9 repelling beads joined by 15 springs

Classical beads a to i move in three dimensions. Each of the springs ab, af, ai, bc, bd, bi, cd, cg, ch, de, df, ef, eg, gh, hi has the energy r²/2, and each of the 36 pairs of beads adds 1/r, r being their distance. Springs can cross. Enclose the lowest energy E₀.

Bounds are rounded outwards (lower ones down, upper ones up), the best c down, and energies in other dimensions up. Gaps come from the printed bounds.

For any w > 0, 1/r ≥ m(w) − wr²/2 with m = (3/2)w^(1/3), and equality at w = 1/r³. Giving each pair a weight w leaves Σ m(w) plus a quadratic form in the positions, with the matrix Ω = L − L(w), where L is the springs' graph Laplacian and L(w) that of the weights. So Ω ⪰ 0 proves E₀ ≥ Σ m(w).

Equal weights. The degrees are 3, 4, 4, 4, 3, 3, 3, 3, 3, and det(λ − L) = λ(λ − 3)(λ − 5)(λ³ − 11λ² + 36λ − 33)². Its lowest nonzero root, 1.5395, must cover the eigenvalue 9w of L(w), so w = 0.171 (rounded down) and E₀ ≥ 29.97.

Paths. There are 15, 18, 3 pairs at graph distances D = 1, 2, 3. Try w = c/D³. By Cauchy–Schwarz a pair's r² is at most D times the sum of r² along a shortest path, so it loads each spring there by c/D², shared equally among such paths. The loads, divided by c, are
af eg hi: 1 + 3/4 + 1/9 = 1.8611
bc bd cd: 1 + 3/4 + (1/3)/9 = 1.787
ai ef gh: 1 + 2/4 + 1/9 = 1.6111
ab bi cg ch de df: 1 + 2/4 + (1/3)/9 = 1.537
Loads up to 1 keep Ω ⪰ 0, so c ≈ 0.5373. The unrounded c gives m ≈ 1.2195, 0.6097, 0.4065 and E₀ ≥ 30.48. Testing Ω directly allows c = 0.6631, for 32.70.

Free weights. E is convex in the Gram matrix of the beads, so its minimum in 8 dimensions is easy to find, and its unrounded distances give the best w, here rounded down.
pairs | D | r | w | m
ab bi cg ch de df | 1 | 1.128 | 0.697 | 1.3300
af eg hi | 1 | 1.380 | 0.38 | 1.0865
ai ef gh | 1 | 1.246 | 0.516 | 1.2031
bc bd cd | 1 | 1.220 | 0.55 | 1.2290
ac be bg cf dh di | 2 | 2.116 | 0.105 | 0.7077
ad bf bh ce ci dg | 2 | 1.719 | 0.196 | 0.8713
ae ah eh fg fi gi | 2 | 2.275 | 0.0849 | 0.6593
ag ei fh | 3 | 2.626 | 0.0552 | 0.5711
Ω has the diagonal 0.881, 0.904, 0.904, 0.904, 0.881, 0.881, 0.881, 0.881, 0.881, and exact elimination finds only the positive pivots 0.881, 0.800, 0.677, 0.01, 0.752, 0.08, 0.01, 0.009. So E₀ ≥ 33.678. Weights of 14 digits (<0.01 s) give 33.700258, and with the best of 150 descents in 3D,
33.700258 ≤ E₀ ≤ 33.700259.

Relative to the upper bound, the gap is 11% with equal weights, 9.6% with paths, 3.0% with the best c and under 0.0001% with free weights. The relaxed optimum spans 3 dimensions (numerically), with Σx² = 5.92, 5.92, 1.36 along its principal axes. The best energies found in 1D (44.1222) and in 2D (34.1585) obey the same bound.